Two strictly correlated electrons in a triple dot

In the continuous plane, the density ρ is a sum of normalized Gaussians ∝ exp(−a|r − R|²) with centres R on the z axis: weight 0.5 with a = 1 at z = 0, weight 1 with a = 4 at z = 3 and weight 0.5 with a = 4 at z = 5. At distance d the two electrons repel with 1/d. V is the least mean repulsion of any plan, a joint distribution of their positions with density ρ.

Bounds on V are rounded outwards (lower ones down, upper ones up). Percentages come from the printed numbers.

Let s be the distance from the z axis. Each electron has ⟨z⟩ = 2.75, a variance of 3.41 in z, and ⟨s²⟩ = 0.219. The mean d² is at most 4(3.41 + 0.219), which would need a fixed centre of mass. As 1/d is falling and convex in d², V ≥ 0.262, which misses by 27% of V (in percentages, the best upper bound below stands for V). Independent electrons would repel by 1.10 (uncertified).

Putting them on opposite sides of the axis keeps ρ and maximizes d² = (z − z′)² + (s + s′)², which leaves a transport problem in the half-plane of (z, s). On a mesh, a plan that pairs cells gives an upper bound. A bilinear Kantorovich potential with u(r) + u(r′) ≤ 1/d everywhere gives V ≥ ∫ρu. Both allow for the curvature of 1/d, at most 2/d³, inside the cells, and for the density beyond the mesh.
cells | V ≥ | V ≤ | gap/V | time
18×6 | 0.317 | 0.363 | 13% | 0.3 s
30×10 | 0.3507 | 0.3582 | 2.1% | 0.5 s
48×16 | 0.35482 | 0.35709 | 0.64% | 4 s
72×24 | 0.35584 | 0.35671 | 0.24% | 31 s
108×36 | 0.35616 | 0.35655 | 0.11% | 400 s

Moving the dots, with their shapes fixed (72×24 cells):
centres | V ≥ | V ≤
0, 0.75, 1.25 | 0.7873 | 0.7912
0, 1.5, 2.5 | 0.5817 | 0.5840
0, 4.5, 7.5 | 0.2519 | 0.2524

The rest is uncertified, from the finest mesh. For an electron at a given z, the table has the density per unit length, the mean number to its left, its partner's mean position and distance, u on and off the axis, and half the Hartree potential on the axis, which an independent partner would give. Only the potentials' slopes are comparable.
z | per length | number to the left | partner's z | distance | u, s = 0 | u, s = 0.4 | ½v_H
−1 | 0.10 | 0.04 | 3.0 | 4.1 | −0.114 | −0.116 | 0.45
−0.5 | 0.22 | 0.12 | 3.1 | 3.7 | −0.081 | −0.083 | 0.58
0 | 0.28 | 0.25 | 3.3 | 3.4 | −0.040 | −0.043 | 0.66
0.5 | 0.22 | 0.38 | 3.4 | 3.1 | 0.009 | 0.004 | 0.65
1 | 0.10 | 0.46 | 3.7 | 2.9 | 0.066 | 0.060 | 0.60
1.5 | 0.03 | 0.49 | 4.0 | 2.8 | 0.123 | 0.117 | 0.61
2 | 0.03 | 0.50 | 4.3 | 2.5 | 0.193 | 0.185 | 0.77
2.5 | 0.42 | 0.58 | 4.7 | 2.3 | 0.284 | 0.273 | 1.35
3 | 1.13 | 1.00 | 1.3 | 3.7 | 0.364 | 0.355 | 1.99
3.5 | 0.42 | 1.42 | 0.6 | 3.0 | 0.324 | 0.317 | 1.39
4 | 0.03 | 1.50 | 1.3 | 2.8 | 0.267 | 0.260 | 0.88
4.5 | 0.21 | 1.54 | 2.3 | 2.3 | 0.206 | 0.188 | 0.97
5 | 0.56 | 1.75 | 2.7 | 2.4 | 0.114 | 0.101 | 1.19
5.5 | 0.21 | 1.96 | 2.9 | 2.6 | 0.031 | 0.023 | 0.82

The plan has a correlation coefficient of −0.21 along the axis and −0.76 across it. Its mean d² is 8.98, against the limit of 14.5, and d has mean 2.93 and spread 0.63. With 1.50 electrons below z = 4, both lie on one side of it with probability 0.50; the least possible is 0.50, and independence gives 0.63.